Three-index conditions on a few orbitals: triplet o-xylylene (C₈H₈), (6e, 6o)

The model geometry, chosen for the triplet, is planar C2v, with these bond lengths in Å: C1–C2, C7–C8 1.39; C2–C3, C6–C7 1.40; C2–C7 1.45; C3–C4, C5–C6 1.40; C4–C5 1.38; C1–H1, C8–H7 1.08; C1–H2, C8–H8 1.07; C3–H3, C6–H6 1.08; C4–H4, C5–H5 1.08. Angles: C3–C2–C1 120°, C7–C2–C1 123°, H1–C1–C2 120°, H2–C1–C2 123°, H3–C3–C2 118°, H4–C4–C3 120°. Dihedral: C3–C2–C1–H1 0°. H is the Coulomb Hamiltonian of 6 electrons in the 6 natural orbitals of a ³B₂ CASSCF/6-31G solution, with 25 inner orbitals (13 a₁, 1 b₁, 11 b₂) kept full. This finite model is defined by its integrals in double precision, and its lower bounds say nothing about the continuum.

Orbitals (C2v labels; main atomic weights):
1 (b₁): π(C–C); C2/C7 2p 68%, C1/C8 2p 17%
2 (a₂): π(C–C); C3/C6 2p 51%, C2/C7 2p 26%
3 (a₂): nonbonding π; C1/C8 2p 69%, C3/C6 2p 20%
4 (b₁): nonbonding π; C1/C8 2p 70%, C3/C6 2p 19%
5 (b₁): π*(C–C); C3/C6 2p 50%, C2/C7 2p 28%
6 (a₂): π*(C–C); C2/C7 2p 68%, C1/C8 2p 17%

The determinant Φ with occupations |221100⟩ and unpaired spins up lies at −307.3992 hartree. E is H's lowest triplet eigenvalue, in millihartree (mEh) from there, and −E will be called the correlation energy. On which orbitals must T1 and T2′ be imposed to mend the DQG lower bound?

Energy bounds are rounded outwards (lower ones down, upper ones up). The gaps and percentages that follow come from the printed numbers.

⟨H⟩ is linear in the one- and two-electron density matrices (the moments), so its minimum under conditions that every state obeys is a lower bound, here certified in interval arithmetic. The minimizing moments are called the optimum. With annihilators a, occupations n = a†a and their total N, ⟨B†B⟩ ≥ 0 for any linear combination B of monomials aa (D), a†a† (Q) or a†a (G). For aaa (T1) or a†aa (T2), the three-electron terms cancel in ⟨B†B + BB†⟩ ≥ 0. T2′ is ⟨B†B + CC†⟩ ≥ 0, where C is of type a†aa and B adds single annihilators to it. With S_z = S = 1, the sum rules are ⟨X(N↑ − 4)⟩ = ⟨X(N↓ − 2)⟩ = ⟨XS₊⟩ = 0 for X = 1 or a†a.

Full CI (99 ³B₂ functions) gives a state Ψ with the leading weights |221100⟩ 0.878, |212010⟩ 0.027, |111111⟩ 0.015, |121110⟩ 0.012, |211101⟩ 0.011, |210210⟩ 0.010 and occupations 1.932, 1.900, 1.024, 0.977, 0.103, 0.064. Ψ proves E ≤ −62.1233 and is numerically exact, so a lower bound's gap to that is its own slack. DQG gives E ≥ −66.14 in 0.2 s, a gap of 4.0167 mEh, or 6.5% of the correlation energy.

Restricted to k orbitals, T1 and T2′ are matrices with one row for each operator, or C(2k,3) + 2k C(2k,2) + 2k rows. The DQG optimum, with (uncertified) occupations 1.930, 1.888, 1.025, 0.977, 0.113, 0.068, violates them by over 10⁻⁵ on 0 of the 15 pairs, 6 of the 20 triples and 15 of the 15 quadruples of orbitals. An eigenvalue is the least value of a condition's mean square over B with coefficients of norm 1. Each line below adds the conditions on one of the most violated sets to DQG, or on all sets of a size at once, as separate matrices.
orbitals | rows | lowest eigenvalue | E ≥ | DQG gap closed
{1,2,5} | 116 | −0.0012 | −66.13 | 0.2%
{1,5,6} | 116 | −0.0011 | −66.13 | 0.2%
{2,5,6} | 116 | −0.00066 | −66.14 | 0%
{1,3,4,6} | 288 | −0.0054 | −65.94 | 5.0%
{1,2,5,6} | 288 | −0.0033 | −65.89 | 6.2%
{1,2,3,6} | 288 | −0.0032 | −66.02 | 3.0%
{1,2,4,5} | 288 | −0.0032 | −66.04 | 2.5%
all pairs | 480 | – | −66.14 | 0%
all triples | 2320 | – | −66.11 | 0.7%
all quadruples | 4320 | – | −65.50 | 16%

Now grow the best of those quadruples, 1, 2 [π(C–C)] and 5, 6 [π*(C–C)], by adding each time the orbital that exposes the lowest eigenvalue. The DQG optimum violates T1 on the set. Take B₁ = a₅↓a₅↑a₂↓ and B₂ = a₆↑a₅↓a₁↓ (braces are anticommutators).
rounded mean of | Ψ | DQG
{B₁†, B₁} = n₂↓n₅↑n₅↓ + (1−n₂↓)(1−n₅↑)(1−n₅↓) = 1 − n₂↓ − n₅↑ − n₅↓ + n₂↓n₅↑ + n₂↓n₅↓ + n₅↑n₅↓ | 0.0143 | 0.0133
{B₂†, B₂} = n₁↓n₅↓n₆↑ + (1−n₁↓)(1−n₅↓)(1−n₆↑) | 0.0098 | 0.0011
{B₁†, B₂} = −[n₅↓ + (1−n₅↓)]a†₂↓a†₅↑a₆↑a₁↓ = −a†₂↓a†₅↑a₆↑a₁↓ | −0.0094 | −0.0053
In the last column the cross term's size exceeds the Cauchy–Schwarz limit √(0.0133×0.0011) = 0.0038. For B = B₁ + 2B₂, ⟨B†B + BB†⟩ = 0.0133 + 4×0.0011 − 4×0.0053 = −0.0035, against 0.0159 in Ψ. With 288 rows on {1,2,5,6} (0.4 s), E ≥ −65.89: 6.2% of the DQG gap is closed.

Adding orbital 3 or 4 would expose an eigenvalue of −0.0053 or −0.0052, so 3 [nonbonding π] is next. The previous optimum violates T1 on the enlarged set. Take B₁ = a₃↑a₂↑a₁↓, B₂ = a₆↑a₅↑a₃↓, B₃ = a₅↓a₃↑a₂↑ and B₄ = a₆↑a₃↑a₁↓, with {B₁†, B₂} = {B₂†, B₃} = 0.
rounded mean of | Ψ | optimum
{B₁†, B₁} = n₁↓n₂↑n₃↑ + (1−n₁↓)(1−n₂↑)(1−n₃↑) = 1 − n₁↓ − n₂↑ − n₃↑ + n₁↓n₂↑ + n₁↓n₃↑ + n₂↑n₃↑ | 0.9251 | 0.9243
{B₂†, B₂} = n₃↓n₅↑n₆↑ + (1−n₃↓)(1−n₅↑)(1−n₆↑) | 0.8866 | 0.8935
{B₃†, B₃} = n₂↑n₃↑n₅↓ + (1−n₂↑)(1−n₃↑)(1−n₅↓) | 0.0086 | 0.0077
{B₄†, B₄} = n₁↓n₃↑n₆↑ + (1−n₁↓)(1−n₃↑)(1−n₆↑) | 0.0131 | 0.0070
{B₁†, B₃} = [n₂↑n₃↑ − (1−n₂↑)(1−n₃↑)]a†₁↓a₅↓ = −(1 − n₂↑ − n₃↑)a†₁↓a₅↓ | 0.0564 | 0.0591
{B₁†, B₄} = −[n₁↓n₃↑ − (1−n₁↓)(1−n₃↑)]a†₂↑a₆↑ = (1 − n₁↓ − n₃↑)a†₂↑a₆↑ | −0.0537 | −0.0579
{B₂†, B₄} = [n₆↑ + (1−n₆↑)]a†₃↓a†₅↑a₃↑a₁↓ = a†₃↓a†₅↑a₃↑a₁↓ | 0.0507 | 0.0450
{B₃†, B₄} = [n₃↑ + (1−n₃↑)]a†₂↑a†₅↓a₆↑a₁↓ = a†₂↑a†₅↓a₆↑a₁↓ | −0.0002 | −0.0001
For B = 2B₁ − B₂ − 11B₃ + 16B₄, the last column gives ⟨B†B + BB†⟩ = 4×0.9243 + 0.8935 + 121×0.0077 + 256×0.0070 − 44×0.0591 − 64×0.0579 − 32×0.0450 + 352×0.0001 = −0.3964, against 1.5108 in Ψ. With 580 rows on {1,2,3,5,6} (1.1 s), E ≥ −64.82: 33% of the DQG gap is closed.

Orbital 4 [nonbonding π] comes last. The previous optimum violates T1 on the enlarged set. Take B₁ = a₄↓a₄↑a₁↑ and B₂ = a₄↑a₃↓a₃↑.
rounded mean of | Ψ | optimum
{B₁†, B₁} = n₁↑n₄↑n₄↓ + (1−n₁↑)(1−n₄↑)(1−n₄↓) = 1 − n₁↑ − n₄↑ − n₄↓ + n₁↑n₄↑ + n₁↑n₄↓ + n₄↑n₄↓ | 0.0168 | 0.0201
{B₂†, B₂} = n₃↑n₃↓n₄↑ + (1−n₃↑)(1−n₃↓)(1−n₄↑) | 0.0047 | 0.0024
{B₁†, B₂} = −[n₄↑ + (1−n₄↑)]a†₁↑a†₄↓a₃↓a₃↑ = −a†₁↑a†₄↓a₃↓a₃↑ | −0.0069 | −0.0083
In the last column the cross term's size exceeds the Cauchy–Schwarz limit √(0.0201×0.0024) = 0.0069. For B = B₁ + 2B₂, ⟨B†B + BB†⟩ = 0.0201 + 4×0.0024 − 4×0.0083 = −0.0035, against 0.0080 in Ψ. With 1,024 rows on {1,2,3,4,5,6} (2.7 s), E ≥ −62.1860: 98% of the DQG gap is closed, and 0.0627 mEh (0.10% of the correlation energy) is left.

Leaving one orbital out loses part of the full gain, from DQG to T1 and T2′ on all orbitals:
orbital | occupation in Ψ | E ≥ | share of the full gain lost
1 [π(C–C)] | 1.932 | −65.16 | 75%
2 [π(C–C)] | 1.900 | −65.10 | 74%
3 [nonbonding π] | 1.024 | −64.85 | 67%
4 [nonbonding π] | 0.977 | −64.82 | 67%
5 [π*(C–C)] | 0.103 | −65.02 | 72%
6 [π*(C–C)] | 0.064 | −65.05 | 72%